Building the Kantorovich potential of seven electrons on 13 sites of a square lattice

A finite lattice model has seven electrons, at most one per site. The sites are A (3,0), B (1,1), C (2,1), D (3,1), E (0,2), F (1,2), G (2,2), H (3,2), J (0,3), K (1,3), L (2,3), M (3,3), P (2,4):

        A
    B C D
  E F G H
  J K L M
      P

The Coulomb pair energy 60/r is rounded to w = 60, 42, 30, 27, 21, 20, 19, 17, 15, 14 at squared distances r² = 1, 2, 4, 5, 8, 9, 10, 13, 17, 18. The mean occupations are ρ = A 0.1, B 0.45, C 0.3, D 0.2, E 0.95, F 0.65, G 0.4, H 0.25, J 0.95, K 0.95, L 0.6, M 0.35, P 0.85. A plan is a mixture of configurations (lists of occupied sites) with these means, and V is the least mean repulsion of any plan. No quantum state with these occupations has less.

The pair energies are
   B  C  D  E  F  G  H  J  K  L  M  P
A 27 42 60 17 21 27 30 14 17 19 20 15
B    60 30 42 60 42 27 27 30 27 21 19
C       60 27 42 60 42 21 27 30 27 20
D          19 27 42 60 17 21 27 30 19
E             60 30 20 60 42 27 19 21
F                60 30 42 60 42 27 27
G                   60 27 42 60 42 30
H                      19 27 42 60 27
J                         60 30 20 27
K                            60 30 42
L                               60 60
M                                  42

Given any potential u on the sites, call a configuration's repulsion minus its sum of u its net energy. If c is the lowest of the 1716 net energies, averaging gives V ≥ c + Σ u_i ρ_i. Start from the Hartree potential Σ_{j≠i} w_ij ρ_j, rounded: u = A 145, B 223, C 221, D 184, E 226, F 290, G 272, H 215, J 228, K 269, L 273, M 212, P 192. The lowest is ABFHJLP, with c = 632 − 145 − 223 − 290 − 215 − 228 − 273 − 192 = −934, so V ≥ −934 + 1657.05 = 723.05.

If every lowest configuration has at most k electrons in a set S, but ρ(S) > k, raising u on S by δ gains δ(ρ(S) − k), until a fuller configuration ties. Each step scans many sets for an S with a large gain. It lists the configurations that are lowest, then one that ties with them soonest and its present net energy.
1. S = BEJKP has ρ = 4.15 but gets 3 from ABFHJLP. BDEGKMP has 4 there, at 655 − 223 − 184 − 226 − 272 − 269 − 212 − 192 = −923, so δ = 11. Now u = (145, 234, 221, 184, 237, 290, 272, 215, 239, 280, 273, 212, 203), c = −967, V ≥ 735.7.
2. S = EFK has ρ = 2.55 but gets at most 2 from ABFHJLP, BDEGKMP. BDEFKMP has 3 there, at 688 − 234 − 184 − 237 − 290 − 280 − 212 − 203 = −952, so δ = 15. Now u = (145, 234, 221, 184, 252, 305, 272, 215, 239, 295, 273, 212, 203), c = −997, V ≥ 743.95.
3. S = EJKLP has ρ = 4.3 but gets 3 from BDEFKMP, BDEGKMP. BEGJKMP has 4 there, at 715 − 234 − 252 − 272 − 239 − 295 − 212 − 203 = −992, so δ = 5. Now u = (145, 234, 221, 184, 257, 305, 272, 215, 244, 300, 278, 212, 208), c = −1012, V ≥ 750.45.
4. S = EFGJKLP has ρ = 5.35 but gets at most 5 from BDEFKMP, BDEGKMP, BEGJKMP, CEFHJLP. DEFGJKP has 6 there, at 775 − 184 − 257 − 305 − 272 − 244 − 300 − 208 = −995, so δ = 17. Now u = (145, 234, 221, 184, 274, 322, 289, 215, 261, 317, 295, 212, 225), c = −1097, V ≥ 756.4.
5. S = BEFJKLP has ρ = 5.4 but gets 5 from BEGJKMP, CEFHJLP, DEFGJKP. BEFHJLP has 6 there, at 736 − 234 − 274 − 322 − 215 − 261 − 295 − 225 = −1090, so δ = 7. Now u = (145, 241, 221, 184, 281, 329, 289, 215, 268, 324, 302, 212, 232), c = −1132, V ≥ 759.2.
6. S = AFJKLM has ρ = 3.6 but gets 3 from BEFHJLP, BEFHKLP, BEGJKLP, BEGJKMP, CEFHJLP, DEFGJKP. AEFGJLP has 4 there, at 716 − 145 − 281 − 329 − 289 − 268 − 302 − 232 = −1130, so δ = 2. Now u = (147, 241, 221, 184, 281, 331, 289, 215, 270, 326, 304, 214, 232), c = −1138, V ≥ 760.4.
7. S = ABFJK has ρ = 3.1 but gets at most 3 from AEFGJLP, BEFHJLP, BEFHKLP, BEGJKLP, BEGJKMP, CEFHJKL, CEFHJLP, CEFJKLP, DEFGJKP, DEFJKLP. AEFGJKP has 4 there, at 741 − 147 − 281 − 331 − 289 − 270 − 326 − 232 = −1135, so δ = 3. Now u = (150, 244, 221, 184, 281, 334, 289, 215, 273, 329, 304, 214, 232), c = −1147, V ≥ 760.7.
8. S = ACDHMP has ρ = 2.05 but gets at most 2 from AEFGJKP, AEFGJLP, AEFHJKL, BEFHJLP, BEFHKLP, BEGJKLP, BEGJKMP, CEFHJKL, CEFJKLP, DEFGJKP, DEFJKLP. CEFHJLP has 3 there, at 716 − 221 − 281 − 334 − 215 − 273 − 304 − 232 = −1144, so δ = 3. Now u = (153, 244, 224, 187, 281, 334, 289, 218, 273, 329, 304, 217, 235), c = −1153, V ≥ 760.85.
9. S = ABCD has ρ = 1.05 but gets 1 from AEFGJKP, AEFGJLP, AEFHJKL, BEFHJLP, BEFHKLP, BEGJKMP, CEFHJKL, CEFHJLP, CEFJKLP, DEFGJKP, DEFJKLP. BDEFKLP has 2 there, at 762 − 244 − 187 − 281 − 334 − 329 − 304 − 235 = −1152, so δ = 1. Now u = (154, 245, 225, 188, 281, 334, 289, 218, 273, 329, 304, 217, 235), c = −1154, V ≥ 760.9.

The lowest configurations can now be mixed into ρ, and such a plan attains the bound:
probability | configuration | repulsion | sum of u
0.35 | BEGJKMP | 715 | 1869
0.2 | CEFJKLP | 827 | 1981
0.1 | AEFHJKL | 739 | 1893
0.1 | DEFJKLP | 790 | 1944
0.05 | BDFJKLP | 754 | 1908
0.05 | BEFHKLP | 792 | 1946
0.05 | CEFHJKL | 810 | 1964
0.05 | CEFHJLP | 716 | 1870
0.05 | DEFGJKP | 775 | 1929
Hence V = 0.35·715 + 0.2·827 + 0.1·739 + 0.1·790 + 0.05·754 + 0.05·792 + 0.05·810 + 0.05·716 + 0.05·775 = 760.9, which is 68.12 below the mean field, Σ_{i<j} w_ij ρ_i ρ_j = 829.02. Relative to that 68.12, the gap was 56% initially, 25% after step 2, 2.5% after step 5, 0.29% after step 7 and 0.073% after step 8.

Other starting points would have given:
trial potential | u, rounded | lowest | V ≥ | gap
zero | 0, 0, 0, 0, 0, 0, 0, 0, 0, 0, 0, 0, 0 | ABDEJMP | 566 | 286%
the Fermi–Amaldi potential, 6/7 of Σ_{j≠i} w_ij ρ_j | 125, 191, 189, 158, 194, 249, 233, 184, 195, 231, 234, 182, 165 | ABFHJLP | 710.15 | 75%
the potential of ρ less the one unit of charge nearest the site (its own first) | 109, 190, 179, 139, 223, 269, 236, 170, 225, 266, 249, 173, 183 | CEFHJLP | 751.45 | 14%